Keeping one direction of a positive remainder for a quadratic-plus-quartic potential on the line

(a) A particle on the line has H = −d²/dx² + V with V = 2x⁴ + 4x² (ħ²/2m = 1). E₀ is its lowest energy among odd states. Compare V with a solvable potential, then improve that bound by the Cauchy–Schwarz inequality.
(b) As in (a), with V = 4x⁴ + 4x².
(c) As in (a), with V = 9x⁴ + 4x².

Bounds are rounded outwards (lower ones down, upper ones up). Percentages come from the rounded numbers as printed.

(a) Writing ψ = xf(|x|) makes f a radial function in 3 dimensions, with ∇²f = f″ + 2f′/x and weight x². Below, x stands for |x|.

With the harmonic potential V₀ = 9x², H₀ has levels eₙ = 3(4n + 3). It has φ = e^(−3x²/2) at energy e₀ = 9 and a gap Δ = 12 above it. The remainder P = V − V₀ + 25/8 is nonnegative,
  V − V₀ + 25/8 = 2x⁴ − 5x² + 25/8 = 2(x² − 5/4)² ≥ 0
and dropping it gives E₀ ≥ 9 − 25/8 = 47/8.

Keep instead P ≥ |Pφ⟩⟨Pφ|/⟨P⟩ and H₀ ≥ e₀ + Δ(1 − |φ⟩⟨φ|). Their sum exceeds e₀ by at least the lower eigenvalue δ of a 2 × 2 matrix on the span of φ and Pφ, with trace Δ + ⟨P²⟩/⟨P⟩ and determinant Δ⟨P⟩. Averaging over the normalized φ², ⟨xⁿ⁺²⟩/⟨xⁿ⟩ = (n + 3)/6, so ⟨x²⟩ = 1/2, ⟨x⁴⟩ = 5/12, ⟨x⁶⟩ = 35/72 and ⟨x⁸⟩ = 35/48. Then
  ⟨P⟩ = ⟨2x⁴ − 5x² + 25/8⟩ = 5/6 − 5/2 + 25/8 = 35/24
  ⟨P²⟩ = ⟨4x⁸ − 20x⁶ + 75x⁴/2 − 125x²/4 + 625/64⟩ = 35/12 − 175/18 + 125/8 − 125/8 + 625/64 = 1705/576
  trace = 12 + (1705/576)/(35/24) = 2357/168 and determinant = 35/2
so E₀ ≥ 47/8 + δ = 47/8 + 2357/336 − √((2357/336)² − 35/2) > 7.2588. From above, φ itself gives E₀ ≤ 47/8 + 35/24 = 22/3 < 7.3334.

Take f = (1 + x²/2)φ with φ = e^(−7x²/4), so that f′/φ = −7x³/4 − 5x/2. Averaging over the normalized φ², ⟨xⁿ⁺²⟩/⟨xⁿ⟩ = (n + 3)/7, so ⟨x²⟩ = 3/7, ⟨x⁴⟩ = 15/49, ⟨x⁶⟩ = 15/49 and ⟨x⁸⟩ = 135/343. Then
  norm = ⟨x⁴/4 + x² + 1⟩ = 15/196 + 3/7 + 1 = 295/196
  kinetic = ⟨49x⁶/16 + 35x⁴/4 + 25x²/4⟩ = 15/16 + 75/28 + 75/28 = 705/112
  potential = ⟨x⁸/2 + 3x⁶ + 6x⁴ + 4x²⟩ = 135/686 + 45/49 + 90/49 + 12/7 = 3201/686
and E₀ ≤ (705/112 + 3201/686)/(295/196) = 60153/8260 < 7.2825.

So 7.2588 ≤ E₀ ≤ 7.2825, a gap of 0.33% of the height above the bottom of the well. Numerically (uncertified) E₀ ≈ 7.27896. On the same scale the lower bounds 5.8750 and 7.2588 miss it by 19% and 0.28%, and the upper bounds 7.3334 and 7.2825 by 0.75% and 0.049%. The projection recovers 99% of what dropping P lost.

(b) With the harmonic potential V₀ = 100x²/9, H₀ has levels eₙ = (10/3)(4n + 3). It has φ = e^(−5x²/3) at energy e₀ = 10 and a gap Δ = 40/3 above it. The remainder P = V − V₀ + 19/6 is nonnegative,
  V − V₀ + 19/6 = 4x⁴ − 64x²/9 + 19/6 = 4(x² − 8/9)² + 1/162 ≥ 0
and dropping it gives E₀ ≥ 10 − 19/6 = 41/6.

Averaging over the normalized φ², ⟨xⁿ⁺²⟩/⟨xⁿ⟩ = 3(n + 3)/20, so ⟨x²⟩ = 9/20, ⟨x⁴⟩ = 27/80, ⟨x⁶⟩ = 567/1600 and ⟨x⁸⟩ = 15309/32000. Then
  ⟨P⟩ = ⟨4x⁴ − 64x²/9 + 19/6⟩ = 27/20 − 16/5 + 19/6 = 79/60
  ⟨P²⟩ = ⟨16x⁸ − 512x⁶/9 + 6148x⁴/81 − 1216x²/27 + 361/36⟩ = 15309/2000 − 504/25 + 1537/60 − 304/15 + 361/36 = 51701/18000
  trace = 40/3 + (51701/18000)/(79/60) = 122567/7900 and determinant = 158/9
so E₀ ≥ 41/6 + δ = 41/6 + 122567/15800 − √((122567/15800)² − 158/9) > 8.062. From above, φ itself gives E₀ ≤ 41/6 + 79/60 = 163/20 = 8.15.

Take f = (1 + x²)φ with φ = e^(−9x²/4), so that f′/φ = −9x³/2 − 5x/2. Averaging over the normalized φ², ⟨xⁿ⁺²⟩/⟨xⁿ⟩ = (n + 3)/9, so ⟨x²⟩ = 1/3, ⟨x⁴⟩ = 5/27, ⟨x⁶⟩ = 35/243 and ⟨x⁸⟩ = 35/243. Then
  norm = ⟨x⁴ + 2x² + 1⟩ = 5/27 + 2/3 + 1 = 50/27
  kinetic = ⟨81x⁶/4 + 45x⁴/2 + 25x²/4⟩ = 35/12 + 25/6 + 25/12 = 55/6
  potential = ⟨4x⁸ + 12x⁶ + 12x⁴ + 4x²⟩ = 140/243 + 140/81 + 20/9 + 4/3 = 1424/243
and E₀ ≤ (55/6 + 1424/243)/(50/27) = 7303/900 < 8.115.

So 8.062 ≤ E₀ ≤ 8.115, a gap of 0.65% of the height above the bottom of the well. Numerically (uncertified) E₀ ≈ 8.1039. On the same scale the lower bounds 6.833 and 8.062 miss it by 16% and 0.52%, and the upper bounds 8.150 and 8.115 by 0.57% and 0.14%. The projection recovers 97% of what dropping P lost.

(c) With the harmonic potential V₀ = 81x²/4, H₀ has levels eₙ = (9/2)(4n + 3). It has φ = e^(−9x²/4) at energy e₀ = 27/2 and a gap Δ = 18 above it. The remainder P = V − V₀ + 59/8 is nonnegative,
  V − V₀ + 59/8 = 9x⁴ − 65x²/4 + 59/8 = 9(x² − 65/72)² + 23/576 ≥ 0
and dropping it gives E₀ ≥ 27/2 − 59/8 = 49/8.

Averaging over the normalized φ², ⟨xⁿ⁺²⟩/⟨xⁿ⟩ = (n + 3)/9, so ⟨x²⟩ = 1/3, ⟨x⁴⟩ = 5/27, ⟨x⁶⟩ = 35/243 and ⟨x⁸⟩ = 35/243. Then
  ⟨P⟩ = ⟨9x⁴ − 65x²/4 + 59/8⟩ = 5/3 − 65/12 + 59/8 = 29/8
  ⟨P²⟩ = ⟨81x⁸ − 585x⁶/2 + 6349x⁴/16 − 3835x²/16 + 3481/64⟩ = 35/3 − 2275/54 + 31745/432 − 3835/48 + 3481/64 = 1121/64
  trace = 18 + (1121/64)/(29/8) = 5297/232 and determinant = 261/4
so E₀ ≥ 49/8 + δ = 49/8 + 5297/464 − √((5297/464)² − 261/4) > 9.474. From above, φ itself gives E₀ ≤ 49/8 + 29/8 = 39/4 = 9.75.

Take f = (1 + 2x²)φ with φ = e^(−3x²), so that f′/φ = −12x³ − 2x. Averaging over the normalized φ², ⟨xⁿ⁺²⟩/⟨xⁿ⟩ = (n + 3)/12, so ⟨x²⟩ = 1/4, ⟨x⁴⟩ = 5/48, ⟨x⁶⟩ = 35/576 and ⟨x⁸⟩ = 35/768. Then
  norm = ⟨4x⁴ + 4x² + 1⟩ = 5/12 + 1 + 1 = 29/12
  kinetic = ⟨144x⁶ + 48x⁴ + 4x²⟩ = 35/4 + 5 + 1 = 59/4
  potential = ⟨36x⁸ + 52x⁶ + 25x⁴ + 4x²⟩ = 105/64 + 455/144 + 125/48 + 1 = 4841/576
and E₀ ≤ (59/4 + 4841/576)/(29/12) = 13337/1392 < 9.582.

So 9.474 ≤ E₀ ≤ 9.582, a gap of 1.1% of the height above the bottom of the well. Numerically (uncertified) E₀ ≈ 9.5435. On the same scale the lower bounds 6.125 and 9.474 miss it by 36% and 0.73%, and the upper bounds 9.750 and 9.582 by 2.2% and 0.40%. The projection recovers 98% of what dropping P lost.